Bounds on ground-state correlations in the Hubbard model of poly(vinylidene methine)

An infinite chain of C3H3 units is modelled by one π orbital on each of the sites A, B, C (carbon). Each cell's bonds, with the far end's cell offset in brackets, are of two types:
  α: A–B, with t = 2.6
  β: A–C, C–A(1), with t = 2.2
Coordination numbers are 3 for A, 1 for B, and 2 for C.

  H = −Σ_bonds t T_ij + Σ_sites (U/2) q_i²,

with T_ij = Σ_σ (c†_iσ c_jσ + h.c.) and q_i = n_i − 1. Here U = 5. Energies are in eV. There is n = 1 electron per site, and e is the ground-state energy per site. What can be proved about ⟨q(C0)²⟩ and ⟨S(A0)·S(C0)⟩, with S_i the spin at i, and about other local means, in any ground state averaged over the translations and point symmetries of H? Sites are named by position, so B1 is site B of cell 1.

Bounds and proved ranges are rounded outwards (lower ends down, upper ends up). Percentages and ratios come from the printed numbers.

Averaging also over spin rotations and the particle–hole symmetry changes none of the means bounded here. The state's expectation values (moments) have the given density, and obey four more kinds of constraint. Minimizing and maximizing a mean over all symmetric moments that do so is a semidefinite program, whose dual certifies the range.

Positivity: ⟨O†O⟩ ≥ 0 for every O on one bond, and for all linear combinations of the following. Operators are taken from windows: those of radius 0 to 4, counted in bonds, around the site C0 hold 1, 3, 7, 9 and 13 sites. The largest supplies c_i; b_i. That of radius 3 supplies S_i; {n_i, n_i²}; c_i c_i; c†_i c_j; c_i c_j; ñ_i c_j; S_i c_j; c†_i c_j c_j; S_i S_j. Here a pair i, j is a bond; ñ_i = n_i − 1; b_iσ = (2n_i,−σ − 1)c_iσ. Adjoints and all spin components are included. Positivity is also imposed for all O on the sites C0 A1 B1 C1. These involve 750 moments and give e ≥ −1.7864.

Energy: a ground state lies below every trial state. Uncorrelated sites, filled at random so as to minimize just the on-site terms, have energy 0. A Hartree–Fock state (local spins up to 0.33, a net spin of 0.17 per site) gives e ≤ −1.6629. Matrix-product states of bond dimension 16 and 40 give e ≤ −1.7613 and −1.7616, the last with Sᶻ = 1/2 per cell. So the moments' energy is held below −1.7616.

Stationarity: ⟨[H, O]⟩ = 0 for every number-conserving O. A search among O of low degree gave 30 independent equations with no new moments, raising the bound to −1.7840. Of four simple examples, the three most violated without stationarity follow. We write P_ij = c†_i↑ c†_i↓ c_j↓ c_j↑ + h.c., X_ij = Σ_σ (c†_iσ c_jσ + h.c.)(n_i,−σ − ½), Y_ij = Σ_σ (c†_iσ c_jσ + h.c.)(n_i,−σ − n_j,−σ)², S_ij = ½ c†_i σ c_j + h.c. (σ being the Pauli matrices) and R_kij = c†_k↑ c†_k↓ (c_i↓ c_j↑ + c_j↓ c_i↑) + h.c.
O = Σ_σ (n_i,−σ − ½) c†_iσ c_jσ − h.c., with i = C1, j = A1, gives after merging equivalent terms
  −2.2 + 4.4⟨q(C1)²⟩ − 2.2⟨q(A1) q(C1)⟩ + 8.8⟨S(A1)·S(C1)⟩ + 4.4⟨P(A1,C1)⟩ + 2.5⟨Y(A1,C1)⟩ + 2.6⟨X(C1,B1)⟩ + 2.2⟨X(C0,C1)⟩ − 1.1⟨q(C1) T(A1,A2)⟩ + 4.4⟨S(C1)·S(A1,A2)⟩ + 2.2⟨R(C1,A1,A2)⟩ = 0.
From the best trial state's unrounded means these terms are about −2.20, 1.09, 0.19, −1.38, 0.38, 1.62, 0.32, 0.15, 0.20, −0.77 and 0.40, which cancel to two decimals. Without stationarity, the moments found at the lowest and highest ⟨q(C0)²⟩ make it −0.89 and 0.94.
O = Σ_σ (n_i,−σ − ½) c†_iσ c_jσ − h.c., with i = A1, j = C1, gives after merging equivalent terms
  −2.2 + 4.4⟨q(A1)²⟩ − 2.2⟨q(A1) q(C1)⟩ + 8.8⟨S(A1)·S(C1)⟩ + 4.4⟨P(A1,C1)⟩ + 2.5⟨Y(A1,C1)⟩ + 2.2⟨X(A1,A2)⟩ − 1.3⟨q(A1) T(B1,C1)⟩ + 5.2⟨S(A1)·S(B1,C1)⟩ + 2.6⟨R(A1,B1,C1)⟩ − 1.1⟨q(A1) T(C0,C1)⟩ + 4.4⟨S(A1)·S(C0,C1)⟩ + 2.2⟨R(A1,C0,C1)⟩ = 0.
From the best trial state's unrounded means these terms are about −2.20, 1.62, 0.19, −1.38, 0.38, 1.62, 0.03, 0.33, −1.14, 0.66, 0.20, −0.72 and 0.41, which cancel to two decimals. Without stationarity, the moments found at the lowest and highest ⟨q(C0)²⟩ make it −0.65 and 0.21.
O = Σ_σ (n_i,−σ − ½) c†_iσ c_jσ − h.c., with i = A0, j = B0, gives after merging equivalent terms
  −2.6 + 5.2⟨q(A0)²⟩ − 2.6⟨q(A0) q(B0)⟩ + 10.4⟨S(A0)·S(B0)⟩ + 5.2⟨P(A0,B0)⟩ + 2.5⟨Y(A0,B0)⟩ − 2.2⟨q(A0) T(B0,C0)⟩ + 8.8⟨S(A0)·S(B0,C0)⟩ + 4.4⟨R(A0,B0,C0)⟩ = 0.
From the best trial state's unrounded means these terms are about −2.600, 1.917, 0.440, −3.105, 0.879, 2.732, 0.556, −1.932 and 1.113, which cancel to three decimals. Without stationarity, the moments found at the lowest and highest ⟨q(C0)²⟩ make it −0.14 and −0.08.

Stability: the state is a ground state of H − μN for some chemical potential μ, so ⟨O†[H − μN, O]⟩ ≥ 0. This is imposed for linear combinations of one-site operators from the window of radius 3. Particle–hole symmetry allows μ = 0, so they may add or remove particles. For Hermitian O it is the sum rule ⟨[O, [H, O]]⟩ ≥ 0:
  O = q(C0) gives 4.4⟨T(A0,C0)⟩ ≥ 0.

The table has the proved ranges as constraints are added, and then as some are weakened again.
constraints | ⟨q(C0)²⟩ | ⟨S(A0)·S(C0)⟩ | seconds
single bonds and energy | 0.017 to 0.877 | −0.719 to 0.099 | 0.2
positivity and energy | 0.176 to 0.325 | −0.225 to −0.100 | 9
+ stationarity | 0.214 to 0.287 | −0.204 to −0.107 | 8
+ stability | 0.214 to 0.287 | −0.204 to −0.108 | 9
all four, with the mean-field ceiling −1.6629 | 0.177 to 0.399 | −0.249 to −0.047 | 9
no energy ceiling | 0.163 to 0.455 | −0.284 to −0.020 | 9
no energy ceiling and no stability | 0.000 to 1.000 | −0.360 to 0.250 | 7
For ⟨q(C0)²⟩, stationarity narrows the range by 51%. With no ceiling it is 4.0 times as wide, and there stability cuts 71% of the range. For ⟨S(A0)·S(C0)⟩, stationarity narrows the range by 22%, and stability then narrows it by 1.0%. With no ceiling it is 2.8 times as wide, and there stability cuts 57% of the range.

With all constraints, the proved ranges are these, beside uncertified values.
mean | bonds apart | proved range | best trial state | mean field
⟨q(C0)²⟩ | 0 | 0.214 to 0.287 | 0.247 | 0.298
⟨q(A0)²⟩ | 0 | 0.352 to 0.390 | 0.369 | 0.455
⟨q(B0)²⟩ | 0 | 0.198 to 0.261 | 0.234 | 0.280
⟨T(A0,C0)⟩ | 1 | 0.838 to 1.005 | 0.907 | 0.949
⟨T(A0,B0)⟩ | 1 | 1.154 to 1.417 | 1.315 | 1.305
⟨S(A0)·S(C0)⟩ | 1 | −0.204 to −0.108 | −0.157 | −0.132
⟨S(A0)·S(B0)⟩ | 1 | −0.344 to −0.234 | −0.299 | −0.209
⟨S(C0)·S(C1)⟩ | 2 | −0.068 to 0.166 | 0.107 | 0.103
⟨S(A0)·S(A1)⟩ | 2 | −0.102 to 0.121 | 0.018 | 0.023
⟨S(B0)·S(C0)⟩ | 2 | 0.026 to 0.149 | 0.117 | 0.111
⟨q(A0) q(B0)⟩ | 1 | −0.191 to −0.140 | −0.169 | −0.213
⟨q(A0) q(C0)⟩ | 1 | −0.111 to −0.070 | −0.087 | −0.113
⟨q(A0) q(A1)⟩ | 2 | −0.061 to 0.048 | −0.005 | −0.001
⟨q(B0) q(C0)⟩ | 2 | −0.039 to −0.001 | −0.021 | −0.023
⟨P(A0,B0)⟩ | 1 | 0.140 to 0.190 | 0.169 | 0.213
⟨P(A0,C0)⟩ | 1 | 0.072 to 0.108 | 0.087 | 0.113

The sign of the spin correlation is antiferromagnetic for ⟨S(A0)·S(C0)⟩ and ⟨S(A0)·S(B0)⟩, and ferromagnetic for ⟨S(B0)·S(C0)⟩, and left open for ⟨S(C0)·S(C1)⟩ and ⟨S(A0)·S(A1)⟩. The ranges prove, for instance, ⟨q(A0)²⟩ > ⟨q(C0)²⟩, ⟨q(A0)²⟩ > ⟨q(B0)²⟩, ⟨T(A0,B0)⟩ > ⟨T(A0,C0)⟩ and ⟨S(A0)·S(C0)⟩ > ⟨S(A0)·S(B0)⟩. They exclude the mean-field value of 8 of these means. The energy itself is known to 1.3% of the 1.7616 gained over the uncorrelated sites: −1.7840 ≤ e ≤ −1.7616 eV.